Order of two Bloch levels at Γ in an orthorhombic lattice with space group Pma2

A particle in the infinite continuum has H = −∇² + V, with

V = 0.1 C₁ + 0.1 C₂ − 0.1 C₃ − 0.2 C₄
C₁ = cos y
C₂ = cos z
C₃ = sin z
C₄ = sin x sin y cos z

The coordinates are the phases bᵢ·r of the cell's reciprocal basis, so ∇² = ∂x² + 0.75∂y² + 1.25∂z², with energies in units of ħ²b₁²/2m. Reciprocal vectors G = (h, j, l) have integer entries, and |G|² = h² + 0.75j² + 1.25l².

At Bloch vector k = (0, 0, 0), sector A is even under (x, y, z) → (−x + π, y, z) and (x + π, −y, z). Sector B is even under (−x + π, y, z), and odd under (−x, −y, z). Bound their lowest levels, E_A and E_B, and Δ = E_B − E_A.

Bounds are rounded outwards (lower ones down, upper ones up). Percentages and bounds on Δ come from the printed numbers.

Term by term V ≥ −(0.1×1 + 0.1×1 + 0.1×1 + 0.2×1) = −0.5, and subdividing the cell proves V ≥ v = −0.342.

Sector A has symmetrized waves of kinetic energy 0, 0.75, 1.25, …, of which nine are needed.

function | kinetic energy t | mean square
f₁ = 1 | 0 | 1
f₂ = cos y | 0.75 | 1/2
f₃ = cos z | 1.25 | 1/2
f₄ = sin z | 1.25 | 1/2
f₅ = cos y cos z | 2 | 1/4
f₆ = cos y sin z | 2 | 1/4
f₇ = sin x sin y cos z | 3 | 1/8
f₈ = cos 2y | 3 | 1/2
f₉ = sin x sin 2y cos z | 5.25 | 1/8

C₁f₁ = f₂
C₂f₁ = f₃
C₃f₁ = f₄
C₄f₁ = f₇
Vf₁ = 0.1 f₂ + 0.1 f₃ − 0.1 f₄ − 0.2 f₇
C₁f₂ = (1/2) f₁ + (1/2) f₈
C₂f₂ = f₅
C₃f₂ = f₆
C₄f₂ = (1/2) f₉
Vf₂ = 0.05 f₁ + 0.1 f₅ − 0.1 f₆ + 0.05 f₈ − 0.1 f₉

So f₁ has energy θ = 0, and squared couplings (after normalization) w₂ = 0.1²/2 = 0.005, w₃ = 0.1²/2 = 0.005, w₄ = 0.1²/2 = 0.005 and w₇ = 0.2²/8 = 0.005. Orthogonal to f₁ and f₂, H ≥ t + v ≥ 1.25 − 0.342 = 0.908. So E = −0.0193 is a lower bound if the Schur complement of H − E on f₁ and f₂ is nonnegative. Each other function lowers that by at most the product of its couplings over t + v − E, which leaves [[a, b], [b, c]], with
a = 0.0193 − 0.01/0.9273 − 0.005/2.6773 ≥ 0.00664
c = 0.38465 − 0.005/1.6773 − 0.00125/2.6773 − 0.00125/4.9273 ≥ 0.38094
b = 0.05
As a > 0 and ac ≥ b², E_A ≥ −0.0193. From above, f₁ + u f₂ has energy (0.1 u + 0.375 u²)/(1 + 0.5 u²), and u = −0.13 gives E_A ≤ −0.0066.

Sector B starts at t = 0.75, 1, 1.75, …, of which eleven are needed.

function | t | mean square
g₁ = sin y | 0.75 | 1/2
g₂ = sin y sin z | 2 | 1/4
g₃ = sin y cos z | 2 | 1/4
g₄ = sin x cos z | 2.25 | 1/4
g₅ = sin 2y | 3 | 1/2
g₆ = sin 2y sin z | 4.25 | 1/4
g₇ = sin x cos 2y cos z | 5.25 | 1/8
g₈ = sin y sin 2z | 5.75 | 1/4
g₉ = sin y cos 2z | 5.75 | 1/4
g₁₀ = sin x sin 2z | 6 | 1/4
g₁₁ = sin x cos 2y sin 2z | 9 | 1/8

C₁g₁ = (1/2) g₅
C₂g₁ = g₃
C₃g₁ = g₂
C₄g₁ = (1/2) g₄ − (1/2) g₇
Vg₁ = −0.1 g₂ + 0.1 g₃ − 0.1 g₄ + 0.05 g₅ + 0.1 g₇
C₁g₂ = (1/2) g₆
C₂g₂ = (1/2) g₈
C₃g₂ = (1/2) g₁ − (1/2) g₉
C₄g₂ = (1/4) g₁₀ − (1/4) g₁₁
Vg₂ = −0.05 g₁ + 0.05 g₆ + 0.05 g₈ + 0.05 g₉ − 0.05 g₁₀ + 0.05 g₁₁

Here θ = 0.75, and w₂ = 0.1²/2 = 0.005, w₃ = 0.1²/2 = 0.005, w₄ = 0.1²/2 = 0.005, w₅ = 0.05² = 0.0025 and w₇ = 0.1²/4 = 0.0025. Keeping g₁ and g₂, with E = 0.6579 below 1 − 0.342:
a = 0.0921 − 0.005/1.0001 − 0.005/1.2501 − 0.0025/2.0001 − 0.0025/4.2501 ≥ 0.08126
c = 0.67105 − 0.00125/3.2501 − 0.0025/4.7501 − 0.00125/5.0001 − 0.000625/8.0001 ≥ 0.66981
b = −0.05
As a > 0 and ac ≥ b², E_B ≥ 0.6579. From above, g₁ + u g₂ has energy (0.75 − 0.1 u + u²)/(1 + 0.5 u²), and u = 0.08 gives E_B ≤ 0.7461.

So far 0.6645 ≤ Δ ≤ 0.7654, which already puts A lower. Now let P project on a sector's n functions of least kinetic energy, listed above or not. Ritz's upper bound ignores the rest. Schur's lower bound keeps the couplings to them, but lowers V to −0.342 among them. Aronszajn's lowers W = V + 0.342 ≥ 0 to WP(PWP)⁻¹PW, and also bounds the second level, which Temple's inequality needs.

sector | n | Ritz (upper) | Schur | Aronszajn | Temple | (upper − best lower)/splitting | time
A | 1 | 0.000 | −0.025 | −0.023 | −0.047 | 3.1% | 5 ms
A | 4 | −0.0144 | −0.0165 | −0.0165 | −0.0214 | 0.28% | 5 ms
A | 10 | −0.016212 | −0.016233 | −0.016232 | −0.016347 | 0.0027% | 5 ms
A | 23 | −0.0162260 | −0.0162313 | −0.0162313 | −0.0162705 | 0.00070% | 7 ms
B | 1 | 0.750 | 0.657 | 0.657 | no bound | 12% | 4 ms
B | 3 | 0.750 | 0.732 | 0.733 | 0.661 | 2.3% | 6 ms
B | 7 | 0.7386 | 0.7366 | 0.7366 | 0.7174 | 0.27% | 5 ms
B | 16 | 0.736883 | 0.736859 | 0.736859 | 0.736395 | 0.0032% | 6 ms
B | 38 | 0.73686126 | 0.73686075 | 0.73686075 | 0.73684311 | 6.8×10⁻⁵% | 10 ms

Hence 0.75308675 ≤ Δ ≤ 0.75309256, and A is lower. Among all the levels at this k (uncertified), E_A is band 1 and E_B is band 2.

First-order perturbation theory gives Δ = 0.75. Second order gives 0 − 0.005/0.75 − 0.01/1.25 − 0.005/3 ≈ −0.016333 for A, which is provably too low, by about 0.014% of |Δ|. For B it gives 0.75 − 0.01/1.25 − 0.005/1.5 − 0.0025/2.25 − 0.0025/4.5 ≈ 0.737000, which is provably too high, by about 0.018% of |Δ|.

Against E_A ≈ −0.01623100 (from a more precise calculation), at n = 10 the Ritz value, −0.01621267, is 0.00001833 too high and the Schur bound, −0.01623218, is 0.00000118 too low. The omitted part of the state has mean kinetic energy 5.5 and mean potential −0.02 (uncertified), where the bound assumes −0.342. Giving every omitted function the least of their kinetic energies, 4, makes the Schur bound −0.01624046, which multiplies its error by 8.0. Using the floor −0.5 instead makes the Schur bound −0.01623280, which multiplies its error by 1.5.